Which operators carry a lower bound: 6 electrons in 6 orbitals of protonated hydrogen cyanide with its N–H4 bond stretched to 2.10 Å

Protonated hydrogen cyanide (CH₂N⁺, SMILES C#[NH+]), with its N–H4 bond stretched from 1.02 to 2.10 Å. It lies along z. Bond lengths in Å: C–N 1.13. We keep 6 electrons in 6 atom-centred combinations of RHF/def2-SVP orbitals, and freeze the other 8. They are 1 = sp(N), 2 = px(C), 3 = px(N), 4 = py(C), 5 = py(N), 6 = s(H4).

Let a_p and b_p remove an up and a down electron from orbital p, and E_pq = a_p†a_q + b_p†b_q. Then H = Σ h_pq E_pq + ½ Σ (pq|rs) (E_pq E_rs − δ_qr E_ps) is defined by these rounded integrals, with h_pq = h_qp and (pq|rs) = (qp|rs) = (rs|pq). Any others are set to zero. That can drop small repulsion integrals. With that and the rounding, this H is only a model of the active space. Energies are in millihartree.
h11 = −3514, h22 = −2482, h33 = −3377, h44 = −2482, h55 = −3377, h66 = −1843, h16 = −50, h23 = −173, h45 = −173
(11|11) = 780, (11|22) = 322, (11|33) = 662, (11|44) = 322, (11|55) = 662, (11|66) = 302, (22|22) = 640, (22|33) = 387, (22|44) = 574, (22|55) = 376, (22|66) = 162, (33|33) = 755, (33|44) = 376, (33|55) = 677, (33|66) = 247, (44|44) = 640, (44|55) = 387, (44|66) = 162, (55|55) = 755, (55|66) = 247, (66|66) = 683
(12|12) = 4, (13|13) = 85, (14|14) = 4, (15|15) = 85, (16|16) = 4, (23|23) = 7, (24|24) = 33, (35|35) = 39, (45|45) = 7
(11|16) = −9, (11|23) = −19, (11|45) = −19, (22|16) = −3, (22|23) = −3, (22|45) = −3, (33|16) = −10, (33|23) = −9, (33|45) = −8, (44|16) = −3, (44|23) = −3, (44|45) = −3, (55|16) = −10, (55|23) = −8, (55|45) = −9, (66|16) = −11, (66|23) = −2, (66|45) = −2
(12|13) = −11, (14|15) = −11, (23|45) = 5, (24|35) = 5

E₀ is the lowest energy of this finite-basis H for 6 electrons with total spin 0. ⟨H⟩ is linear in the moments γ_pq = ⟨E_pq⟩ and Γ(pq|rs) = ⟨E_pq E_rs⟩ − δ_qr γ_ps, the spin-free one- and two-electron reduced density matrices (RDMs). As H is real, we can take the state to be real, with γ_pq = γ_qp and Γ(pq|rs) = Γ(rs|pq) = Γ(qp|sr). Minimizing ⟨H⟩ over all values of the moments that meet a chosen set of necessary conditions is a semidefinite program, and gives a lower bound (the variational 2-RDM method, or bootstrap).

Our operators are the excitations E_pq, the triplet excitations M_pq = √6 b_p†a_q, the singlet pairs S_pq = b_q a_p + b_p a_q, the triplet pairs T_pq = √6 a_q a_p, the hole pairs S† and T†, and c_p = √2 a_p and c†. The square roots only clear fractions. Averaging a state over all directions of its spin leaves γ and Γ unchanged, so we always do so, for trial states too. Then γ and Γ determine the averages of our operators' products. Normal ordering gives
⟨E_pq†E_rs⟩ = δ_pr γ_qs + Γ(qp|rs)
⟨M_pq†M_rs⟩ = 3δ_pr γ_qs − Γ(qp|rs) − 2Γ(qs|rp)
⟨S_pq†S_rs⟩ = Γ(pr|qs) + Γ(ps|qr)
⟨T_pq†T_rs⟩ = Γ(pr|qs) − Γ(ps|qr)
For holes, add 2δ_pq w_rs + 2δ_rs w_pq − δ_ps w_rq − δ_rq w_ps to each Γ(pq|rs), where w = δ − γ.

The N-representability conditions that we impose are:
- Sum rules, two for the number of electrons and one for the total spin: R = Σ γ_pp − 6, R_pq = Σ_r Γ(pq|rr) − 5γ_pq and V_pq = Σ_r Γ(pr|rq) + γ_pq are zero.
- Box bounds: 0 ≤ γ_pp ≤ 2, 0 ≤ Γ(pp|qq) ≤ 4, and any other γ is within ±1 and Γ within ±2.
- ⟨A†A⟩ ≥ 0 for each single operator A above.
- The square O†O has ⟨O†O⟩ ≥ 0 for every real combination O of the operators in a chosen basis, so that their moment matrix ⟨A†B⟩ is positive semidefinite. It has a block for each type of operator, and the constant 1 counts as type E. Complete blocks give the P (S, T), Q (S†, T†) and G (E, M) conditions.

This H is small enough to diagonalize, so we do that first. To make a trial state, we take the main kets of the exact lowest state, and optimize and round their amplitudes. This trial state, which we don't normalize, gives an upper bound. In its kets, pq creates the singlet pair a_p†b_q† + a_q†b_p†, and pp creates a_p†b_p†.
ψ = 50|11 23 45⟩ + 45|11 23 55⟩ + 45|11 33 45⟩ + 38|11 22 55⟩ + 38|11 33 44⟩ + 29|16 23 55⟩ + 29|16 33 45⟩ + 28|11 33 55⟩ + 27|11 22 45⟩ + 27|11 23 44⟩ + 22|16 23 45⟩ + 21|16 33 55⟩ + 18|16 22 55⟩ + 18|16 33 44⟩ + 11|16 22 45⟩ + 11|16 23 44⟩ + 10|11 22 44⟩ + 5|11 24 35⟩ + 5|23 55 66⟩ + 5|33 45 66⟩ + 4|13 26 55⟩ + 4|15 33 46⟩ + 4|33 55 66⟩ + 3|12 34 56⟩ + 3|14 25 36⟩ + 3|16 22 44⟩ − 3|22 33 55⟩ + 3|23 45 66⟩ − 3|33 44 55⟩ − 2|22 33 45⟩ + 2|22 55 66⟩ − 2|23 44 55⟩ + 2|33 44 66⟩ + |13 26 44⟩ + |15 22 46⟩
Its energy is U ≈ −12186.553, and its correlation energy, counted from the determinant of its most occupied natural orbitals, is 102. The orbitals hold 1.63, 0.82, 1.18, 0.82, 1.18 and 0.37 electrons. By the gap we mean U minus the lower bound, and by a gain or loss a rise or fall of the lower bound. We also use E₀ to judge our progress and decide when to stop.

We start with all 157 operators in the basis. The bound is then −12197.13, and the gap is 10.58. Adding the T1 and T2 conditions as well, ⟨O†O + OO†⟩ ≥ 0 for every cubic O, would leave 2.449. The question is which of our operators the bound needs, if we let the gap grow to a limit of about 61. Choices are made before rounding, and ties or very near ties are broken arbitrarily. Gains, losses and computed bounds follow from the rounded gaps, so a very small gain or loss shows as zero. Moments, matrix entries, weights and other diagnostics are each rounded from unrounded values, so they can disagree in the last digits, or show as zero when small. Numbers are computed in floating point unless they are called proved. Proved bounds are rounded outwards, and the windows between them come from the printed numbers, as do percentages. By the minimizer we mean the optimal moments, taken near their analytic centre if they aren't unique.

Leaving aside the smallest blocks:
block | operators | gap without it | gap with no other block
E | 37 | 422 | 106.0
M | 36 | 20.16 | 512
S | 21 | 17.09 | 757
S† | 21 | 17.23 | 821
T | 15 | 11.17 | 1569
T† | 15 | 10.66 | 1584

The dual solution is a certificate: it writes ⟨H⟩ as the bound plus nonnegative terms, such as weighted squares. A term's slack is its value in ψ, so the slacks add up to the gap and show where the bound, or ψ, falls short. In a tight certificate, an operator's square can therefore have a large weight only if the operator nearly annihilates ψ. A certificate's split into squares isn't unique, so squares that we quote in different places can come from different splits.

These are some of the certificate's main squares:
weight | operator | slack
231 | E44 + 0.85 E22 + 0.28 E54 − 2.11 + … | 1.1
207 | E55 + 0.79 E33 + 0.62 E11 − 2.77 + … | 1.5
75 | E33 − 0.59 E32 + 0.36 E11 − 1.41 + … | 0.4
62 | E22 + 0.52 E32 − 0.31 E23 − 0.74 + … | 0.3
45 | E53 − 0.54 E24 − 0.49 E52 + 0.38 E42 + … | 0.2
18 | M33 + M55 − 0.89 M16 − 0.85 M32 + … | 0.4
The operator E33 − 1.2 E32 takes an electron from the antibonding combination of px(N) and px(C), φ3 − 1.2φ2 (where φ_p is orbital p), which holds only 0.07 electrons. So its square averages to only 0.22 in ψ, against 1.8 for E33 alone.
The operator E22 − 0.8 E23 takes an electron from the antibonding combination of px(C) and px(N), φ2 − 0.8φ3, which holds only 0.07 electrons. So its square averages to only 0.14 in ψ, against 1.0 for E22 alone.
The operator E53 − 1.2 E52 takes an electron from the antibonding combination of px(N) and px(C), φ3 − 1.2φ2, which holds only 0.07 electrons. So its square averages to only 0.060 in ψ, against 0.47 for E53 alone.

We first remove the whole of blocks T†, c and c†, which leaves a gap of 10.66. We then try removing each operator in turn, and drop E66, M11, M12, M13, M14, M15, M21, M24, M25, M26, M31, M34, M35, M36, M41, M42, M43, M46, M51, M52, M53, M56, M62, M63, M64, M65, S12†, S13†, S14†, S15†, S24†, S25†, S26†, S34†, S35†, S36†, S46†, S56†, T12, T13, T14, T15, T24, T25, T26, T34, T35, T36, T46 and T56, which add little. That leaves a gap of 10.67. From here we remove one operator at a time. Removing an operator is like adding an infinite ε to its diagonal entry in the moment matrix. As ε grows, the bound falls at the rate Z, the operator's diagonal entry in the certificate's Gram matrix. But Z shrinks as other operators take over, at first over the range r = −Z/(dZ/dε). So Zr is a rough guide to the loss. It is usually too low, and far too low if the others can't take over fully. One extra solve gives Z and r for every operator, from the interior-point solver's Hessian on the central path at a barrier weight of gap/200. The first time, we try every removal by solving again. After that we try the four with the least Zr, five at random, and those that lost least when last tried. We take the one that loses least, and the tables show it with a random sample of the others that we tried.

Next we remove these, with the gap after each: S66† → 10.81; E26 → 10.97; E46 → 11.06.

With 77 operators left, the gap is 11.06. We try 12 removals, and show 7.
operator | Z | r | Zr | loss
E51 | 12 | 0.080 | 1.0 | 1.45
E62 | 30 | 0.12 | 3.6 | 4.19
M61 | 1.3 | 0.11 | 0.14 | 0.16
S13 | 2.8 | 0.075 | 0.21 | 0.16
S26 | 5.6 | 0.048 | 0.27 | 0.17
S36 | 2.4 | 0.061 | 0.15 | 0.14
S22† | 1.3 | 0.10 | 0.13 | 0.34
We remove S36, which takes a singlet pair from px(N) and s(H4).
The new minimizer has Γ(16|32) = 0.557 (0.582 in ψ; coefficient 0 in ⟨H⟩) and Γ(26|62) = −0.205 (−0.178 in ψ; coefficient 0 in ⟨H⟩). For A = S26, B = S12, C = S13 and D = S36,
⟨A†A⟩ = Γ(22|66) + Γ(26|62) = 0.095
⟨A†B⟩ = Γ(12|26) + Γ(16|22) = 0.241, ⟨B†B⟩ = Γ(11|22) + Γ(12|21) = 0.74
⟨A†C⟩ = Γ(12|36) + Γ(16|32) = 0.211, ⟨B†C⟩ = Γ(11|23) + Γ(12|31) = 0.757, ⟨C†C⟩ = Γ(11|33) + Γ(13|31) = 0.86
⟨A†D⟩ = Γ(23|66) + Γ(26|63) = 0.165, ⟨B†D⟩ = Γ(13|26) + Γ(16|23) = 0.385, ⟨C†D⟩ = Γ(13|36) + Γ(16|33) = 0.471, ⟨D†D⟩ = Γ(33|66) + Γ(36|63) = 0.33
So O = A − 0.6B + 0.6C − 0.6D has ⟨O†O⟩ = −0.051, against 0.011 in ψ.

Next we remove these, with the gap after each: S13 → 11.23; S12 → 11.23; S26 → 11.23; S14 → 11.30; S15 → 11.30; S46 → 11.30; S56 → 11.30.

With 69 operators left, the gap is 11.30. We try 8 removals, and show 7.
operator | Z | r | Zr | loss
E64 | 33 | 0.13 | 4.3 | 4.23
M22 | 6.9 | 0.040 | 0.28 | 0.41
M61 | 0.91 | 0.13 | 0.12 | 0.20
M66 | 4.6 | 0.038 | 0.17 | 0.30
S22† | 1.6 | 0.10 | 0.16 | 0.32
S44† | 1.6 | 0.10 | 0.16 | 0.32
S55† | 9.1 | 0.13 | 1.2 | 3.56
We remove M61, which moves an electron from sp(N) to s(H4) and flips its spin.

Next we remove these, with the gap after each: M22 → 11.71; M44 → 11.82; M66 → 11.91; S22† → 12.42.

With 64 operators left, the gap is 12.42. We try 11 removals, and show 9.
operator | Z | r | Zr | loss
E21 | 1.7 | 0.16 | 0.27 | 1.31
E23 | 18 | 0.42 | 7.6 | 20.5
E36 | 6.4 | 0.11 | 0.70 | 1.87
E41 | 1.5 | 0.25 | 0.38 | 0.96
M45 | 3.3 | 0.53 | 1.7 | 5.51
S11 | 0.63 | 0.49 | 0.31 | 1.41
S34 | 6.7 | 0.10 | 0.67 | 1.39
S16† | 0.66 | 0.62 | 0.41 | 0.57
S44† | 1.5 | 0.11 | 0.17 | 0.32
We remove S44†, which puts a singlet pair into py(C).
The new minimizer has Γ(45|55) = 0.549 (0.568 in ψ; coefficient −18 in ⟨H⟩, counting every term with this moment) and Γ(14|14) = −0.07 (−0.01 in ψ; coefficient 4 in ⟨H⟩). For A = S45†, B = S55†, C = S44† and D = S11†,
⟨A†A⟩ = 2 − γ44 − γ55 + Γ(44|55) + Γ(45|54) = 1.202
⟨A†B⟩ = −2γ45 + 2Γ(45|55) = −0.712, ⟨B†B⟩ = 4 − 4γ55 + 2Γ(55|55) = 0.448
⟨A†C⟩ = −2γ45 + 2Γ(44|45) = −1.122, ⟨B†C⟩ = 2Γ(45|45) = 0.601, ⟨C†C⟩ = 4 − 4γ44 + 2Γ(44|44) = 1.139
⟨A†D⟩ = 2Γ(14|15) = 0.115, ⟨B†D⟩ = 2Γ(15|15) = −0.079, ⟨C†D⟩ = 2Γ(14|14) = −0.141, ⟨D†D⟩ = 4 − 4γ11 + 2Γ(11|11) = 0.054
So O = A + 0.9B + 0.6C + 0.5D has ⟨O†O⟩ = −0.031, against 0.016 in ψ.

With 63 operators left, the gap is 12.74. We try 11 removals, and show 7.
operator | Z | r | Zr | loss
E21 | 1.3 | 0.17 | 0.22 | 1.10
E41 | 1.3 | 0.17 | 0.22 | 1.10
E45 | 19 | 0.41 | 7.8 | 20.5
M55 | 12 | 0.23 | 2.8 | 6.60
S11 | 0.67 | 0.55 | 0.37 | 1.69
S24 | 33 | 0.081 | 2.7 | 4.00
S16† | 0.66 | 0.62 | 0.41 | 0.54
We remove S16†, which puts a singlet pair into sp(N) and s(H4).
The new minimizer has Γ(11|11) = 1.23 (1.27 in ψ). For A = S11†, B = S16†, C = S33† and D = S55†,
⟨A†A⟩ = 4 − 4γ11 + 2Γ(11|11) = 0.040
⟨A†B⟩ = −2γ16 + 2Γ(11|16) = −0.151, ⟨B†B⟩ = 2 − γ11 − γ66 + Γ(11|66) + Γ(16|61) = 0.77
⟨A†C⟩ = 2Γ(13|13) = −0.081, ⟨B†C⟩ = 2Γ(13|63) = −0.04, ⟨C†C⟩ = 4 − 4γ33 + 2Γ(33|33) = 0.45
⟨A†D⟩ = 2Γ(15|15) = −0.081, ⟨B†D⟩ = 2Γ(15|65) = −0.04, ⟨C†D⟩ = 2Γ(35|35) = −0.03, ⟨D†D⟩ = 4 − 4γ55 + 2Γ(55|55) = 0.45
So O = A + 0.2B + 0.2C + 0.2D has ⟨O†O⟩ = −0.027, against 0.022 in ψ.

With 62 operators left, the gap is 13.28. We try 12 removals, and show 8.
operator | Z | r | Zr | loss
E21 | 1.3 | 0.18 | 0.23 | 1.26
E25 | 7.3 | 0.18 | 1.3 | 1.89
E41 | 1.3 | 0.18 | 0.23 | 1.26
E56 | 7.1 | 0.11 | 0.78 | 1.82
E62 | 36 | 0.31 | 11 | 8.01
S16 | 4.8 | 0.49 | 2.4 | 7.56
S25 | 6.8 | 0.10 | 0.68 | 1.46
S45† | 2.3 | 0.20 | 0.46 | 1.37
We remove E21, which moves an electron from sp(N) to px(C).
The new minimizer has Γ(12|13) = 0.09 (0.02 in ψ; coefficient −22 in ⟨H⟩) and Γ(12|12) = 0.08 (−0.01 in ψ; coefficient 4 in ⟨H⟩). For A = E12, B = E31, C = E21 and D = E62,
⟨A†A⟩ = γ22 + Γ(12|21) = 0.19
⟨A†B⟩ = Γ(12|13) = 0.09, ⟨B†B⟩ = γ11 + Γ(13|31) = 0.61
⟨A†C⟩ = Γ(12|12) = 0.08, ⟨B†C⟩ = Γ(12|31) = −0.74, ⟨C†C⟩ = γ11 + Γ(12|21) = 0.97
⟨A†D⟩ = Γ(12|26) = −0.31, ⟨B†D⟩ = Γ(13|62) = 0.08, ⟨C†D⟩ = Γ(12|62) = 0.07, ⟨D†D⟩ = γ22 + Γ(26|62) = 0.64
So O = A − 0.9B − 0.7C + 0.6D has ⟨O†O⟩ = −0.33, against 0.092 in ψ.

With 61 operators left, the gap is 14.54. We try 9 removals, and show 6.
operator | Z | r | Zr | loss
E32 | 56 | 0.49 | 27 | 52.5
E41 | 0.82 | 0.24 | 0.20 | 0.89
S11 | 0.46 | 0.80 | 0.37 | 9.30
S35 | 3.6 | 0.13 | 0.47 | 1.32
S23† | 1.6 | 0.17 | 0.27 | 1.09
T16 | 7.3 | 0.15 | 1.1 | 2.49
We remove E41, which moves an electron from sp(N) to py(C).
The new minimizer has Γ(14|15) = 0.09 (0.02 in ψ; coefficient −22 in ⟨H⟩) and Γ(14|14) = 0.05 (−0.01 in ψ; coefficient 4 in ⟨H⟩). For A = E14, B = E51, C = E41 and D = E64,
⟨A†A⟩ = γ44 + Γ(14|41) = 0.20
⟨A†B⟩ = Γ(14|15) = 0.09, ⟨B†B⟩ = γ11 + Γ(15|51) = 0.61
⟨A†C⟩ = Γ(14|14) = 0.05, ⟨B†C⟩ = Γ(14|51) = −0.74, ⟨C†C⟩ = γ11 + Γ(14|41) = 0.98
⟨A†D⟩ = Γ(14|46) = −0.32, ⟨B†D⟩ = Γ(15|64) = 0.08, ⟨C†D⟩ = Γ(14|64) = 0.05, ⟨D†D⟩ = γ44 + Γ(46|64) = 0.63
So O = A − 0.9B − 0.7C + 0.6D has ⟨O†O⟩ = −0.28, against 0.092 in ψ.

Next we remove these, with the gap after each: S23† → 16.33; S45† → 16.94.

With 58 operators left, the gap is 16.94. We try 11 removals, and show 7.
operator | Z | r | Zr | loss
E65 | 6.8 | 0.39 | 2.7 | 5.99
S11 | 0.32 | 0.92 | 0.29 | 16.8
S16 | 4.9 | 0.61 | 3.0 | 9.28
S33 | 2.4 | 0.16 | 0.38 | 0.64
T16 | 4.8 | 0.069 | 0.33 | 0.91
T23 | 10 | 0.032 | 0.32 | 0.70
T45 | 10 | 0.032 | 0.32 | 0.70
We remove S33, which takes a singlet pair from px(N). That makes E33 matter more: its loss rises from 152.3 to 202.4.
The new minimizer has Γ(36|36) = −0.060 (0.00 in ψ; coefficient 0 in ⟨H⟩), Γ(22|33) = 0.60, Γ(23|32) = 0.59, Γ(23|33) = 0.563, Γ(26|36) = 0.007, Γ(33|33) = 0.59 and Γ(66|66) = 0.008. For O = S66 + 0.6 S33 − 0.5 S23,
⟨O†O⟩ = 2Γ(66|66) + 0.72Γ(33|33) + 0.25[Γ(22|33) + Γ(23|32)] + 2.4Γ(36|36) − 2Γ(26|36) − 1.2Γ(23|33) = 0.016 + 0.425 + 0.298 − 0.144 − 0.014 − 0.676 = −0.095, against 0.045 in ψ.

Next we remove these, with the gap after each: T23 → 17.93; T16 → 18.34; T45 → 18.34; S55 → 18.66; E36 → 20.54; S34 → 22.20; E25 → 23.59.

With 50 operators left, the gap is 23.59. We try 15 removals, and show 5.
operator | Z | r | Zr | loss
E43 | 13 | 0.47 | 6.1 | 8.3
S22 | 14 | 0.10 | 1.4 | 13.7
S23 | 4.7 | 0.24 | 1.1 | 1.80
S25 | 27 | 0.47 | 13 | 9.9
S44 | 26 | 0.14 | 3.6 | 12.2
We remove S23, which takes a singlet pair from px(C) and px(N).
The new minimizer has Γ(12|12) = −0.51 (−0.01 in ψ; coefficient 4 in ⟨H⟩), Γ(11|11) = 1.20, Γ(12|13) = 0.16, Γ(22|22) = 0.22, Γ(22|23) = 0.38, Γ(22|33) = 0.63 and Γ(23|32) = 0.60. For O = S22 − 0.5 S23 + 0.4 S11,
⟨O†O⟩ = 2Γ(22|22) + 0.25[Γ(22|33) + Γ(23|32)] + 0.32Γ(11|11) − 2Γ(22|23) + 1.6Γ(12|12) − 0.8Γ(12|13) = 0.44 + 0.31 + 0.38 − 0.76 − 0.82 − 0.13 = −0.58, against 0.41 in ψ.

Next we remove these, with the gap after each: E56 → 28.24; S35 → 30.8; E63 → 33.2.

With 46 operators left, the gap is 33.2. We try 10 removals, and show 8.
operator | Z | r | Zr | loss
E34 | 20 | 0.18 | 3.6 | 4.8
E35 | 15 | 0.056 | 0.84 | 2.6
E53 | 33 | 0.067 | 2.2 | 3.3
E61 | 1.4 | 0.71 | 1.0 | 6.8
M54 | 19 | 0.54 | 10 | 16.2
S11 | 1.4 | 0.39 | 0.55 | 15.9
S45 | 6.1 | 0.20 | 1.2 | 4.2
S11† | 35 | 0.56 | 20 | 40.0
We remove E35, which moves an electron from py(N) to px(N).
The new minimizer has Γ(35|35) = −0.22 (0.00 in ψ; coefficient 39 in ⟨H⟩), Γ(34|35) = 0.14 (0.00 in ψ; coefficient 0 in ⟨H⟩), Γ(34|53) = −0.48 (−0.53 in ψ; coefficient 0 in ⟨H⟩), γ33 = 1.16, γ44 = 0.81, γ45 = 0.90, γ55 = 1.15, Γ(34|43) = −0.49 and Γ(35|53) = −0.69. For O = E34 − 0.9 E35 − 0.6 E53,
⟨O†O⟩ = [γ44 + Γ(34|43)] + 0.81[γ55 + Γ(35|53)] + 0.36[γ33 + Γ(35|53)] − 1.8[γ45 + Γ(34|53)] − 1.2Γ(34|35) + 1.08Γ(35|35) = 0.32 + 0.37 + 0.17 − 0.76 − 0.17 − 0.24 = −0.31, against 0.22 in ψ.

With 45 operators left, the gap is 35.8. We try 10 removals, and show 6.
operator | Z | r | Zr | loss
E34 | 13 | 0.24 | 3.1 | 2.5
E53 | 29 | 0.079 | 2.3 | 21.7
E54 | 55 | 1.0 | 55 | 87.2
S11 | 1.4 | 0.35 | 0.49 | 15.3
S25 | 10 | 0.38 | 3.8 | 2.8
S45 | 4.7 | 0.14 | 0.66 | 1.8
We remove S45, which takes a singlet pair from py(C) and py(N).
The new minimizer has Γ(24|25) = 0.25 (0.00 in ψ; coefficient 0 in ⟨H⟩), Γ(24|24) = −0.16 (0.00 in ψ; coefficient 33 in ⟨H⟩), Γ(22|22) = 0.22, Γ(44|44) = 0.22, Γ(44|45) = 0.36, Γ(44|55) = 0.58 and Γ(45|54) = 0.58. For O = S44 + 0.9 S22 − 0.7 S45,
⟨O†O⟩ = 2Γ(44|44) + 1.62Γ(22|22) + 0.49[Γ(44|55) + Γ(45|54)] + 3.6Γ(24|24) − 2.8Γ(44|45) − 2.52Γ(24|25) = 0.44 + 0.36 + 0.57 − 0.58 − 1.01 − 0.63 = −0.85, against 0.40 in ψ.

With 44 operators left, the gap is 37.6. We try 10 removals, and show 8.
operator | Z | r | Zr | loss
E34 | 15 | 0.31 | 4.7 | 4.0
E44 | 275 | 0.24 | 66 | 249.4
E51 | 5.2 | 2.1 | 11 | 42.2
E61 | 1.2 | 0.77 | 0.92 | 7.3
E65 | 3.5 | 0.36 | 1.3 | 1.5
S11 | 1.4 | 0.33 | 0.46 | 15.7
S16 | 7.7 | 0.21 | 1.6 | 10.2
S44 | 3.2 | 0.77 | 2.5 | 9.0
We remove E65, which moves an electron from py(N) to s(H4).

Next we remove these, with the gap after each: S25 → 39.8; S24 → 39.8.

With 41 operators left, the gap is 39.8. We try 10 removals, and show 6.
operator | Z | r | Zr | loss
E14 | 28 | 0.79 | 22 | 89.2
E34 | 13 | 0.37 | 4.8 | 5.4
E52 | 17 | 0.24 | 4.1 | 3.1
S11 | 1.5 | 0.34 | 0.51 | 15.3
S16 | 7.3 | 0.22 | 1.6 | 11.5
S44 | 2.6 | 1.0 | 2.6 | 8.7
We remove E52, which moves an electron from px(C) to py(N).

Next we remove these, with the gap after each: E34 → 45.4; E43 → 45.4; E61 → 51.4.

Every removal that we try now would take the gap past our limit, so we stop. A check of all the removals shows that the cheapest, of S22, would raise it to 61.9. We end with these 37 operators, for which the bound is −12238.0 and the gap is 51.4:
Block E: all but E21, E25, E26, E34, E35, E36, E41, E43, E46, E52, E56, E61, E63, E65 and E66
Block M: M16, M23, M32, M33, M45, M54, M55
Block S: S11, S16, S22, S44, S66
Block S†: S11†, S33†, S55†

Losses don't add. Two operators that can stand in for each other lose more together than the sum, and two that need each other lose less. We try a random 40 of the 402 pairs that share an orbital or a block. These are the three that lose most relative to the sum, the two that lose least, and two more at random:
A | B | without A | without B | without both
1 | E54 | 88.0 | 96.5 | 226.0
E11 | E33 | 323 | 330 | 441
E16 | S16 | 94.6 | 41.2 | 129.0
E24 | E64 | 22.7 | 10.5 | 33.1
E24 | S44 | 22.7 | 10.6 | 90.9
E42 | E53 | 11.3 | 27.6 | 27.6
E45 | E54 | 41.6 | 96.5 | 173.4

For a proof in whole numbers, we take the conditions that we chose, and leave out operators or split blocks wherever that loses little. We then search for whole numbers near their sum-of-squares certificate for 4⟨H⟩, by lattice reduction and simulated annealing, having found nothing good enough for 2⟨H⟩. Each Gram matrix Z below is given by its lower triangle. It is positive semidefinite, since in Gaussian elimination every pivot is positive, and so Σ Z_AB ⟨A†B⟩ ≥ 0.

1: 11719
E33: −3099 1102
E55: −2914 698 1009
E22: −1992 370 259 962
E44: −1931 260 324 825 958
E11: −1462 487 486 −24 −24 402
E54: 266 −77 −291 122 148 −175 238
E32: 390 −279 −106 129 102 −178 45 174
E16: 1032 −263 −263 −212 −212 −186 56 56 159
E23: −406 230 82 −133 −106 110 20 −106 0 134
E45: −265 53 182 −126 −152 107 −97 0 0 36 115
Pivots: 11719, 282, 266, 249, 168, 83, 1.5, 0.78, 1.7, 0.23, 0.30

E13: 324
E12: −44 104
E62: 112 46 78
E31: 64 −44 0 26
Pivots: 324, 98, 1.1, 0.63

E15: 324
E14: −44 104
E64: 112 46 78
E51: 64 −44 0 26
Pivots: 324, 98, 1.1, 0.63

E42: 202
E53: 142 102
E24: 32 20 8
Pivots: 202, 2.2, 0.07

M33: 124
M54: −12 98
M32: −86 43 94
M55: 6 −82 −11 93
M16: −23 56 56 −23 75
M23: 79 −1 −40 11 0 58
M45: 12 −37 1 55 0 18 39
Pivots: 124, 97, 22, 1.6, 18, 0.13, 0.11

S66: 540
S16: −99 20
S44: 0 0 19
S22: 0 0 17 17
S11: 4 −2 4 4 2
Pivots: 540, 1.9, 19, 1.8, 0.16

S11†: 95
S33†: 53 40
S55†: 53 39 39
Pivots: 95, 10, 0.90

Single squares, with |O|² = O†O: 188|T45|² + 128|T23|²
Sum rules: −6092 R + 1013 R11 + 400 R16 + 323 R22 − 16 R23 + 661 R33 + 323 R44 − 16 R45 + 663 R55 + 325 R66 − 49 V11 − 92 V16 − 39 V22 + 39 V33 − 39 V44 + 39 V55 − 39 V66
Subtract the averages of all these from 4⟨H⟩. For example, these coefficients of 4⟨H⟩ split as follows:
γ16: −400 = 1692 (E) − 2092 (sum rules)
γ23: −1384 = −944 (E) − 516 (M) + 80 (sum rules) − 4 (remainder)
γ45: −1384 = −972 (E) − 492 (M) + 80 (sum rules)
Γ(11|23): −152 = −136 (E) − 16 (sum rules)
Γ(11|45): −152 = −136 (E) − 16 (sum rules)
Γ(13|31): 340 = 350 (E) − 10 (sum rules)
Γ(15|51): 340 = 350 (E) − 10 (sum rules)
Γ(35|53): 156 = 102 (E) − 24 (M) + 78 (sum rules)
The remainder is −48967 − 4γ23 + 2Γ(33|66), which by the box bounds is at least −48971.
So E₀ ≥ −48971/4. The computed bound was −12238.0, so this shorter proof gives up 4.8.

With the trial state, we have proved −12242.8 ≤ E₀ ≤ −12186.5, a window of 56.3, or 55% of ψ's correlation energy. Our earlier diagonalization gave E₀ ≈ −12188.0, so the lower bound is off by 54.8 and the upper by 1.5.